Seven pairs in 14 levels of a triaxial oscillator, with constant pairing

A grain has 14 twofold levels at ε₁, …, ε₁₄ = 0, 0.6, 1.8, 5.3, 5.9, 6.5, 7.1, 7.7, 8.9, 11.2, 11.8, 12.4, 12.4, 13. With b_i† creating a pair in level i and n_i = b_i†b_i = 0 or 1, H = Σ 2ε_i n_i − Σ G_ij b_i†b_j, where G_ij = 0.3 for all i and j. Bound the lowest energy E of 14 electrons that are all paired (3,432 states).

Bounds are rounded outwards (lower ones down, upper ones up). Gaps come from the printed numbers.

The best single filling of seven levels gives E ≤ 54.4 − 2.1 = 52.3. Second-order perturbation theory lowers that by 0.3²/1.2 + 0.3²/2.4 + 0.3²/3.6 + 0.3²/3.6 + … (49 terms) ≈ 0.479, to 51.821, which the bounds below show to be over E. ⟨H⟩ is linear in the positive matrix P_ij = ⟨b_i†b_j⟩ of trace 7, and a single pair's energies are ≥ −0.54, 0.90, 3.29, 10.06, …, so E ≥ 7·(−0.54) = −3.78. Yang's cap of 7·8/14 = 4 on P's eigenvalues gives E ≥ 4·(−0.54) + 3·0.90 ≥ 0.54.

Projected BCS gives E ≤ 51.490 and diagonalization gives E ≤ 51.435, a gain of 0.865 on the single filling, and gaps are shares of that. Minimizing ⟨H⟩ under more and more conditions that every state obeys (⪰ 0 marks a Gram matrix) gives lower bounds:
(1) P ⪰ 0, ⟨n_i⟩ ≤ 1 and Σ⟨n_i⟩ = 7 (105 moments, 20 ms): E ≥ 35.429, gap 1850%. This optimum has |P(1,2)| = 1.00, above √((1 − ⟨n₁⟩)(1 − ⟨n₂⟩)) = √((1 − 1.00)(1 − 1.00)), which (2) forbids.
(2) Holes, ⟨b_i b_j†⟩ ⪰ 0 (105 moments, 20 ms): E ≥ 51.332, gap 12%.
(3) Positive density matrices for all 91 sets of two levels (196 moments, 0.2 s): E ≥ 51.332, no gain to these digits.
(4) ⟨n_i n_j⟩ ⪰ 0 and Σ_j ⟨n_i n_j⟩ = 7⟨n_i⟩ (196 moments, 0.2 s): E ≥ 51.398, gap 4.3%. This optimum violates (5), with the eigenvalue −0.0032 at k = 7.
(5) The 28 matrices ⟨m b_i†b_j + (1 − m) b_j b_i†⟩ ⪰ 0, with m = n_k or 1 − n_k and i, j ≠ k (196 moments, 0.2 s): E ≥ 51.398, no gain to these digits.
(6) Both halves of (5) separately, with Σ_(k≠i,j) ⟨n_k b_i†b_j⟩ = 6 P_ij for i ≠ j (1,288 moments, 2 s): E ≥ 51.408, gap 3.1%.
At (5), dropping (2) gives 51.366, (3) gives 51.332 and (4) gives 51.369.

Some of the moments at some of these optima (uncertified), beside the trial states':
optimum | (1) | (2) | (4) | (6) | projected BCS | diagonalization
⟨n₁⟩ | 1.00 | 1.00 | 1.00 | 1.00 | 1.00 | 1.00
⟨n₄⟩ | 1.00 | 0.97 | 0.97 | 0.97 | 0.97 | 0.97
⟨n₅⟩ | 1.00 | 0.95 | 0.96 | 0.96 | 0.96 | 0.96
⟨n₆⟩ | 0.99 | 0.90 | 0.92 | 0.92 | 0.93 | 0.93
⟨n₇⟩ | 0.46 | 0.77 | 0.82 | 0.83 | 0.86 | 0.83
⟨n₈⟩ | 0.26 | 0.27 | 0.23 | 0.23 | 0.20 | 0.22
⟨n₉⟩ | 0.12 | 0.10 | 0.06 | 0.06 | 0.05 | 0.05
⟨n₁₀⟩ | 0.05 | 0.02 | 0.01 | 0.01 | 0.01 | 0.01
⟨n₁₁⟩ | 0.04 | 0.02 | 0.01 | 0.01 | 0.01 | 0.01
⟨n₁₄⟩ | 0.03 | 0.01 | 0.01 | 0.01 | 0.01 | 0.01
P(7,1) | 0.68 | 0.03 | 0.02 | 0.02 | 0.02 | 0.02
P(7,6) | 0.67 | 0.15 | 0.11 | 0.10 | 0.10 | 0.10
P(7,8) | 0.35 | 0.38 | 0.34 | 0.32 | 0.27 | 0.31
P(7,9) | 0.23 | 0.23 | 0.15 | 0.15 | 0.15 | 0.15
P(7,14) | 0.11 | 0.06 | 0.05 | 0.05 | 0.05 | 0.05
P's top eigenvalue | 7.00 | 1.55 | 1.40 | 1.40 | 1.36 | 1.38

In all, E is 51.408 to 51.435, with the lower bound from step (6), whose own certificate isn't printed. Other sectors are bounded by separate runs of step (6) and of the trial states. A single electron added to level 8 blocks it and brings ε = 7.7, for an energy of 59.563 to 59.569, while 7 pairs have 51.408 to 51.435 and 8 have 66.758 to 66.771. The first minus the mean of the other two, an odd–even difference, is 0.460 to 0.486, so an unpaired electron in this level costs energy.